Temple's bound for H₈⁷⁺ as a piece of the simple cubic lattice

Nuclei 1–8, each of charge 1, are fixed at (0,1,0), (1,0,0), (1,0,1), (1,1,0), (1,1,1), (2,0,0), (2,0,1) and (2,1,1), in units of 2.5. An electron in ℝ³, at distances r₁, …, r₈ from them, has H = −½Δ − 1/r₁ − … − 1/r₈ in atomic units. We enclose its ground energy E from a trial function's mean ⟨H⟩ and variance σ².

Bounds are rounded outwards (lower ones down, upper ones up), and gaps come from the printed numbers. Each basis's ⟨H⟩ and Eckart's numerator are rounded up, and ρ and Eckart's denominator down.

The point group Cs makes the sites within {2,5} and {6,8} equivalent. The distances, which the sums use unrounded, are
site | to 1 | to 2 | to 3 | to 4 | to 5 | to 6 | to 7 | to 8 | others' charge/distance, summed | ⟨H⟩ in its 1s orbital
1 | 0 | 3.54 | 4.33 | 2.5 | 3.54 | 5.59 | 6.12 | 5.59 | 1.72 | −2.21
2 | 3.54 | 0 | 2.5 | 2.5 | 3.54 | 2.5 | 3.54 | 4.33 | 2.28 | −2.75
3 | 4.33 | 2.5 | 0 | 3.54 | 2.5 | 3.54 | 2.5 | 3.54 | 2.28 | −2.75
4 | 2.5 | 2.5 | 3.54 | 0 | 2.5 | 3.54 | 4.33 | 3.54 | 2.28 | −2.75
6 | 5.59 | 2.5 | 3.54 | 3.54 | 4.33 | 0 | 2.5 | 3.54 | 2.06 | −2.54
7 | 6.12 | 3.54 | 2.5 | 4.33 | 3.54 | 2.5 | 0 | 2.5 | 2.16 | −2.63

The ground state has no node, so the group leaves it unchanged, and all trial functions below are invariant too. If ρ is at most the next level of that symmetry, then ⟨(H−E)(H−ρ)⟩ ≥ 0, so E ≥ ⟨H⟩ − σ²/(ρ − ⟨H⟩) once ⟨H⟩ < ρ. Birman–Schwinger with N Sturmian shells on each of the 8 sites and a bounded tail certifies these floors under the first three such levels:
N | lowest | second | third | time
2 | −5.58 | −5.57 | −5.56 | 20 ms
4 | −3.34 | −3.15 | −3.06 | 50 ms
6 | −3.18 | −2.85 | −2.71 | 0.1 s
8 | −3.16 | −2.81 | −2.66 | 0.8 s
9 | −3.150 | −2.795 | −2.653 | 1.7 s
So take ρ = −2.8.

As a first trial function u, add up
−e^(−0.1r₁²) + e^(−0.8r₁²);
e^(−0.1rᵢ²) + 9e^(−0.8rᵢ²) for i = 2,5;
10e^(−0.8r₃²);
e^(−0.1r₄²) + 9e^(−0.8r₄²);
4e^(−0.8rᵢ²) for i = 6,8;
e^(−0.1r₇²) + 5e^(−0.8r₇²).
With T = −½Δ and V = T − H, normalized u has ⟨T⟩ = 0.452, ⟨V⟩ = 3.390, ‖Tu‖² = 0.791, 2⟨Tu,Vu⟩ = 3.991 and ⟨V²⟩ = 12.459. So ⟨H⟩ is in [−2.938, −2.937] and σ² = ‖Hu‖² − ⟨H⟩² ≈ 0.791 − 3.991 + 12.459 − 8.627, from unrounded integrals, is at most 0.633, which gives E ≥ −2.938 − 0.633/0.137 ≥ −7.56.

Now give each site Gaussians with exponents 0.02×2.5ʲ, j = 0–31 for s, 1–10 for p, 1–6 for d and 2–4 for f, and keep their combinations of that symmetry; the interval integrals take 28 s. Temple uses the Ritz vector, and Lehmann's bound is Temple's maximized over the basis, which grows in j or in angular momentum, whichever gives the smaller σ². The split is the percentage of σ² within 0.12 of a site, from 0.12 to 1.2, and beyond 1.2 (uncertified).
basis | size | ⟨H⟩ | σ² ≤ | split | Temple | Lehmann | its gap/(−E)
s, j≤3 | 24 | −2.999 | 0.443 | 26/46/28 | −5.23 | −5.15 | 68%
sp, j≤3 | 66 | −3.092 | 0.281 | 34/52/14 | −4.06 | −3.99 | 29%
sp, j≤6 | 126 | −3.134 | 0.191 | 78/14/8 | −3.71 | −3.63 | 16%
sp, j≤10 | 206 | −3.135 | 0.0535 | 66/7/27 | −3.30 | −3.29 | 4.9%
sp, j≤15 | 236 | −3.1356 | 0.0217 | 17/17/66 | −3.201 | −3.190 | 1.7%
spd, j≤15 | 368 | −3.1429 | 0.00446 | 81/3/16 | −3.156 | −3.156 | 0.42%
spd, j≤20 | 398 | −3.14295 | 0.00123 | 31/10/59 | −3.1466 | −3.1462 | 0.10%
spdf, j≤20 | 488 | −3.14318 | 0.000390 | 94/3/3 | −3.1444 | −3.1443 | 0.036%
spdf, j≤25 | 518 | −3.143184 | 6.56×10⁻⁵ | 62/17/21 | −3.14338 | −3.14336 | 0.0056%
spdf, j≤31 | 554 | −3.1431849 | 3.07×10⁻⁵ | 20/36/44 | −3.143275 | −3.143255 | 0.0022%
In the last row Temple's bound is 3.07×10⁻⁵/0.343 ≈ 9.0×10⁻⁵ under ⟨H⟩, and beats the Sturmian floor −3.150.

Raising the top exponent from 1.8×10⁶ to 1.8×10⁸ divides σ² by 5.9 and lifts Temple's bound by 0.0010, while the unrounded ⟨H⟩ moves by less than 10⁻⁹. A missing cusp costs variance in proportion to (charge × ψ)² at the site. The best ψ has |ψ| = 0.031 at {1}, |ψ| = 0.24 at {2,5}, |ψ| = 0.25 at {3}, |ψ| = 0.21 at {4}, |ψ| = 0.11 at {6,8} and |ψ| = 0.15 at {7}, which, counting every site, predicts shares of <1%, 43%, 23%, 16%, 9% and 8%; within 0.12 of the sites, the row spdf, j≤20 has <1%, 41%, 24%, 17%, 10% and 8% (rounded to total 100%).

Leaving out some of the 554 functions moves the two unrounded bounds as follows:
left out | ⟨H⟩ rises by | Lehmann falls by
j>10 | 6.7×10⁻⁶ | 0.092
exponents up to 0.05 | 3.0×10⁻⁷ | 3.5×10⁻⁶
p | 0.0023 | 0.033
d | 0.0044 | 0.026
f | 0.00023 | 0.0019
those on {1} | 0.00012 | 0.00091
those on {2,5} | 0.014 | 0.062
those on {3} | 0.0073 | 0.023
those on {4} | 0.0051 | 0.0060
those on {6,8} | 0.0033 | 0.010
those on {7} | 0.0027 | 0.0038

The second level's floor from N = 2, −5.57, is under E itself and can't serve as ρ. With ρ = −2.85 from N = 6, Temple's last gap would be 0.00010 in place of 9.0×10⁻⁵. Lehmann's method with two levels under ρ = −2.66 gives E ≥ −3.143235. Its floor for the second level of this symmetry, with the second Ritz value, puts that level in [−2.78240, −2.78208], which is [0.36078, 0.36116] above E. By Eckart's inequality, at most (⟨H⟩ − E)/(ρ − E) ≤ 5.1×10⁻⁵/0.343 ≤ 0.00015 of the last Ritz vector's squared norm lies outside the true state. Altogether −3.143235 ≤ E ≤ −3.1431849.